The best order of 8 unequal ions on a ring

8 classical particles move on a circle of radius 1: 4 of kind A (charge q = 2), 1 of kind B (charge q = 4), 1 of kind C (charge q = 6) and 2 of kind D (charge q = 9). A pair at chord distance r adds qq′/r. Find the order in the ground state, and enclose its energy E₀.

Bounds, including the cost of other orders, are rounded outwards (lower ones down, upper ones up), and the closest rival's energy down and its slack up. Percentages come from the printed bounds.

Clusters first. Each pair is best off diametrically opposite, which gives AA 6 × 2, AB 4 × 4, AC 4 × 6, AD 8 × 9, BC 1 × 12, BD 2 × 18, CD 2 × 27, DD 1 × 40.5. So E₀ ≥ 266.5. The sum of a triple's three such pair energies has the minimum (certified as below) AAA 6.928 (×4), AAB 11.437 (×6), AAC 15.816 (×6), AAD 22.265 (×12), ABC 24.912 (×4), ABD 34.671 (×8), ACD 46.755 (×8), ADD 64.564 (×4), BCD 65.133 (×2), BDD 87.046 (×1), CDD 108.713 (×1). Each pair lies in 6 triples, and dividing the total by 6 gives E₀ ≥ 298.95. The 70 clusters of 4, divided by 15, give 324.80. The 56 clusters of 5, divided by 20, give 347.13.

In a fixed cyclic order a pair's angle θ stays between 0 and 2π, and with r = 2 sin(θ/2) its energy has a second derivative of at least (1/8)qq′. Under shifts δ with Σqδ = 0, the pairs' Taylor terms ½ × (1/8)qq′(δ − δ′)² add up to (9/4)Σqδ², as Σq = 36. So trial angles with net torques G (per radian) bound their whole order by E ≥ E_trial − Σ (1/9)G²/q. Take ABADACAD at 0, 36, 72, 122, 173, 216, 259, 310 degrees. For each later particle, a row gives the distance, the pair energy and the torque on that particle, each calculated from the angles.
A₁ | 0.618, 12.9443, 19.919 | 1.176, 3.4026, 2.342 | 1.749, 10.2902, 2.852 | 1.996, 2.0037, 0.061 | 1.902, 6.3088, −1.025 | 1.543, 2.5919, −1.068 | 0.845, 21.2958, −22.835
B₂ | 0.618, 12.9443, 19.919 | 1.364, 26.393, 14.152 | 1.861, 4.2991, 0.847 | 2, 12, 0 | 1.861, 4.2991, −0.847 | 1.364, 26.393, −14.152
A₃ | 0.845, 21.2958, 22.835 | 1.543, 2.5919, 1.068 | 1.902, 6.3088, 1.025 | 1.996, 2.0037, −0.061 | 1.749, 10.2902, −2.852
D₄ | 0.861, 20.9054, 21.915 | 1.463, 36.9178, 17.213 | 1.861, 9.6731, 1.905 | 1.995, 40.5989, −1.419
A₅ | 0.733, 16.371, 20.78 | 1.364, 2.9326, 1.572 | 1.861, 9.6731, 1.905
C₆ | 0.733, 16.371, 20.78 | 1.463, 36.9178, 17.213
A₇ | 0.861, 20.9054, 21.915
particle | G | slack
A₁ | −0.246 | 0.0034
B₂ | 0 | 0
A₃ | 0.246 | 0.0034
D₄ | 0.225 | 0.00063
A₅ | −0.366 | 0.0074
C₆ | 0 | 0
A₇ | 0.366 | 0.0074
D₈ | −0.225 | 0.00063
The rows' pair energies sum to 58.8373 + 86.3285 + 42.4904 + 108.0952 + 28.9767 + 53.2888 + 20.9054. The minimum for ABADACAD is therefore in [398.899, 398.923].

trial for ABADACAD | lower | upper | gap/E₀
equal spacing | 367 | 403 | 9.0%
equilibrium rounded to 5° | 394.8 | 399.3 | 1.1%
equilibrium rounded to 1° | 398.899 | 398.923 | 0.0060%
equilibrium rounded to 0.1° | 398.9185 | 398.9209 | 0.00060%
Measured from the final upper bound, the cluster bounds leave 33%, 25%, 19% and 13%.

The closest rival, AADABCAD, taken at 0, 28.9, 78.7, 128.7, 165.1, 216.3, 259.3, 310.1, has the torques 0.037, −0.095, 0.068, 0.021, 0.112, −0.192, 0.109, −0.06, so it can't go below its energy less its slack, 399.025 − 0.003 = 399.022. Certifying all 54 orders (up to rotation and reflection) at their equilibria, in interval arithmetic, took 0.1 s. The table has the lowest 14 and the highest two.
rank | order | spacings, each to the nearest degree | E, at least
1 | ABADACAD | 36, 36, 50, 51, 43, 43, 51, 50 | 398.9207
2 | AADABCAD | 29, 50, 50, 36, 51, 43, 51, 50 | 399.024
3 | AADACABD | 29, 50, 51, 43, 42, 36, 60, 50 | 399.186
4 | ABACADAD | 36, 35, 41, 43, 51, 52, 52, 50 | 399.199
5 | AACADABD | 28, 41, 43, 51, 50, 37, 60, 49 | 399.213
6 | AACADBAD | 28, 41, 43, 51, 60, 37, 50, 49 | 399.219
7 | AACBADAD | 28, 41, 51, 36, 50, 52, 52, 49 | 399.266
8 | AABDACAD | 28, 35, 60, 51, 43, 43, 51, 49 | 399.297
9 | AACBDAAD | 28, 41, 52, 61, 50, 29, 50, 49 | 399.372
10 | AABCADAD | 28, 35, 51, 43, 51, 52, 52, 49 | 399.409
11 | AACABDAD | 28, 41, 41, 36, 60, 52, 52, 49 | 399.454
12 | AAADACBD | 28, 28, 49, 51, 43, 52, 61, 49 | 399.512
13 | AACDABAD | 28, 42, 68, 50, 36, 36, 50, 49 | 399.558
14 | AADABACD | 29, 50, 50, 36, 35, 42, 68, 50 | 399.591
53 | AAAABCDD | 27, 26, 26, 34, 51, 69, 79, 49 | 402.04
54 | AAAABDDC | 26, 26, 26, 34, 60, 79, 68, 40 | 402.31
The first equilibrium's energy is at most 398.9208. So 398.9207 ≤ E₀ ≤ 398.9208, and the ground state is ABADACAD. Any inequivalent order costs at least 0.10 more, about 0.025% of E₀.